Making a bootstrap see the offset charge of a loop of three Josephson junctions

Superconducting islands 1 and 2 and the ground, 0, are joined by the junctions 1–0 (area 0.5), 1–2 (flux phase π) and 2–0 (two pairs at a time). A junction of the default area, 1, has capacitance C and Josephson energy 1, in units of e²/2C. A further capacitance 0.5C joins each of 1–0 and 2–0. H = 4(n − g)ᵀc⁻¹(n − g) + V, where c is the capacitance matrix in units of C, nⱼ = −i ∂/∂φⱼ counts Cooper pairs, with no cut-off, the offset charges are g = (0.5, 0.5), and
  V = −0.5 cos φ₁ + cos(φ₁ − φ₂) − cos 2φ₂.
Bound the ground energy E₀.

Bounds, including those on the charging energy, ε and the shift, are rounded outwards (lower ones down, upper ones up). Gaps and percentages come from the printed numbers.

Here c = [2, −1; −1, 2.5], so the charging energy at g = 0 is 2.5n₁² + 2n₁n₂ + 2n₂². With the offsets it is 2.5n₁² + 2n₁n₂ + 2n₂² − 3.5n₁ − 3n₂ + 1.625. With uⱼ = exp(iφⱼ), n − g has the same commutators as n, so squares alone can't prove more than the ground energy at g = 0. But charges are integers, which makes each of these products P nonnegative:
  n₁(n₁ − 1), n₂(n₂ − 1), (n₁ + n₂ − 1)(n₁ + n₂ − 2), (n₁ − n₂)(n₁ − n₂ − 1)

Subtracting
  n₁(n₁ − 1) + 0.3n₂(n₂ − 1)
leaves the charging energy 1.5n₁² + 2n₁n₂ + 1.7n₂² − 2.5n₁ − 2.7n₂ + 1.625, which is at least 0.325 for all real n. Its offset can only raise the energy, so E₀ ≥ 0.325 + min ε, where ε is the local energy of any exp F under 1.5n₁² + 2n₁n₂ + 1.7n₂² + V. Take
  F = 0.27 cos φ₁ − 0.48 cos(φ₁ − φ₂) + 0.13 cos 2φ₂
  ∂₁F = −0.27 sin φ₁ + 0.48 sin(φ₁ − φ₂)
  ∂₂F = −0.48 sin(φ₁ − φ₂) − 0.26 sin 2φ₂
  ε = −0.250375 − 0.095 cos φ₁ + 0.0648 cos φ₂ + 0.054675 cos 2φ₁ + 0.08736 cos(φ₁ + φ₂) + 0.424 cos(φ₁ − φ₂) − 0.116 cos 2φ₂ − 0.0648 cos(2φ₁ − φ₂) + 0.0702 cos(φ₁ + 2φ₂) − 0.0702 cos(φ₁ − 2φ₂) + 0.13824 cos(2φ₁ − 2φ₂) − 0.08736 cos(φ₁ − 3φ₂) + 0.05746 cos 4φ₂
A sum of squares proves ε ≥ −0.81, so E₀ ≥ −0.485. On the charge states (0, 0), (0, 1), (1, 0), (1, 1), (2, −1),
  H = [1.625, 0, −0.25, 0, 0; 0, 0.625, 0.5, −0.25, 0; −0.25, 0.5, 0.625, 0, 0.5; 0, −0.25, 0, 1.625, 0; 0, 0, 0.5, 0, 5.625],
and the vector (0.16, −0.96, 1, −0.15, −0.09) gives E₀ ≤ 0.07.

Level L imposes ⟨O†O⟩ ≥ 0 on products of up to L of V's exponentials, or up to L − 1 and one charge, and ⟨O†PO⟩ ≥ 0 on products of up to L − 1. The duals are checked exactly. The gap is the distance to the best upper bound, relative to the shift E₀(g) − E₀(0) ≈ 0.244.

L | free moments | lower bound without P | with P | gap | seconds
1 | 23 | −0.65 | −0.54 | 2.0 | 0.04
2 | 138 | −0.3150 | −0.0808 | 0.073 | 1

A trial state with all |nⱼ| ≤ 15 gives E₀ ≤ −0.063. At g = 0, the last bound without P and a similar trial state put E₀(0) in [−0.3150, −0.3078], so the shift lies in [0.227, 0.252]. At level 2 the heaviest term with P is about 1.0 O†PO, with P = n₁(n₁ − 1) and O ≈ 1 + 0.1u₁u₂⁻¹ + 0.1u₁⁻¹u₂, rounded to tenths and without any smaller terms.

kept at level 2 (selected cases) | lower bound | part of the full gain
no P | −0.3150 | 0%
only ⟨P⟩ ≥ 0 | −0.1946 | 51.4%
only single islands' P | −0.0808 | 100%
only P = n₁(n₁ − 1) | −0.1224 | 82.2%
only P = n₂(n₂ − 1) | −0.1651 | 64.0%
only P = (n₁ + n₂ − 1)(n₁ + n₂ − 2) | −0.3150 | 0%
everything | −0.0808 | 100%

The last optimum without P has ⟨n⟩ = g, and its least ⟨P⟩ is ⟨n₁(n₁ − 1)⟩ = −0.16, which no integer charge allows.

As the first offset varies, with the products P shifted to follow it:

g₁ | E₀, from level 2 and a trial state
0 | [−0.073, 0.011]
0.1 | [−0.077, −0.008]
0.2 | [−0.081, −0.038]
0.3 | [−0.084, −0.056]
0.4 | [−0.083, −0.062]